The mixture A₃BC in a one-dimensional trap, with contact forces

Three bosons A of mass 1, one particle B of mass 3 and one particle C of mass 3 move in ℝ, each with p²/2m + ½mx² (ħ = ω = 1). A pair at distance r has V = 0.5δ(r) for AA, V = −δ(r) for AB, V = −0.5δ(r) for AC and V = −2δ(r) for BC. E is the ground-state energy.

Bounds, including those on the pairs' levels, are rounded outwards (lower ones down, upper ones up). The gap and percentages come from the printed numbers.

The total mass is 3 + 3 + 3 = 9. Post's identity makes H − 1/2 a sum of pair terms ½wp² + ½kr² + V, with k = mm′/9 and w = (m + m′)²/(9mm′). For gδ(r) the lowest level is η√(wk), where 2Γ(¾ − η/2)/Γ(¼ − η/2) = −γ and γ = g/(w³k)^¼.
pair | number | k | w | √(wk) | γ | η | level ≥
AA | 3 | 1/9 | 4/9 | 0.2222 | 1.591 | 1.0204 | 0.2267
AB | 3 | 1/3 | 16/27 | 0.44444 | −1.94856 | −1.83813 | −0.8170
AC | 3 | 1/3 | 16/27 | 0.4444 | −0.9743 | −0.3124 | −0.1389
BC | 1 | 1 | 4/9 | 0.66667 | −3.674235 | −6.73165 | −4.4878
So E ≥ 0.5 + 3 × 0.2267 − 3 × 0.8170 − 3 × 0.1389 − 4.4878 = −6.1754.

The internal kinetic energy of A₃ can be reshared, since any normalized mix of pᵢ − P/N, pⱼ − P′/N′ and two species' relative momentum is conjugate to r, with P and P′ their total momenta. A share s from N bosons of total mass M gives like pairs w = 4s/M, and n unlike pairs √w = Σ√(s(N − 1)²/Mn) + √((M + M′)²/9MM′n). A gives 0.09 (was 1/3) to AA, 0.66 (was 1/3) to AB and 0.25 (was 1/3) to AC (20 ms to optimize).
pair | w, rounded down | √(wk) | γ | η | level ≥
AA | 0.09 × 4/3 ≥ 0.12000 | 0.1155 | 4.248 | 1.2654 | 0.1461
AB | [√(0.66 × 4/9) + √(4/27)]² ≥ 0.85840 | 0.53491 | −1.47575 | −0.99436 | −0.5319
AC | [√(0.25 × 4/9) + √(4/27)]² ≥ 0.51585 | 0.4147 | −1.0811 | −0.4404 | −0.1827
BC | 4/9 ≥ 0.44444 | 0.666663 | −3.6742622 | −6.731753 | −4.4879
Now E ≥ 0.5 + 3 × 0.1461 − 3 × 0.5319 − 3 × 0.1827 − 4.4879 = −5.6934.

From above take exp(−½Σar²), with a = 0.034 for AA, 0.94 for AB, 0.81 for AC and 11 for BC. A pair has ⟨r²⟩ = (1/2)R and ⟨δ⟩ = 1/√(πR), where R is its resistance in a network of conductances a. Modes within A have stiffness 3 × 0.034 + 1 × 0.94 + 1 × 0.81 = 1.852. Energies are rounded up.
pair | R | (1/4)a(1/m + 1/m′) | (1/4)kR | ⟨V⟩ | all such pairs
AA | 2/1.852 ≈ 1.080 | 0.0170 | 0.0300 | 0.2715 | 0.9555
AB | (2/3)/1.852 + 1/4.810 ≈ 0.5679 | 0.3134 | 0.0474 | −0.7486 | −1.1634
AC | (2/3)/1.852 + 1/4.675 ≈ 0.5739 | 0.2700 | 0.0479 | −0.3723 | −0.1632
BC | 1/12.3053 ≈ 0.081266 | 1.8334 | 0.0204 | −3.9582 | −2.1044
With the centre of mass, E ≤ −1.9755.

So −5.6934 ≤ E ≤ −1.9755. The gap 3.7179 is 46% of the trial state's Σ|⟨V⟩| = 8.14, and resharing closed 11% of Post's. Gaussians of the unrounded widths overshoot the reshared levels by totals of 0.5495 for AA, 0.6258 for AB, 0.2491 for AC and 1.9173 for BC, leaving 0.3762 for the trial state's extra kinetic energy and rounding. Attraction wins, as E is below the free 2.5. Without the trap this state has internal energy −2.871 or less, so some of the atoms bind by themselves.

Changing only AB gives:
V for AB | A's share to AB | Post | reshared | upper
δ(r) | 0.23 | −2.289 | −2.214 | 1.365
−0.5δ(r) | 0.41 | −4.142 | −4.069 | −0.950
−2δ(r) | 0.871 | −13.828 | −10.524 | −4.717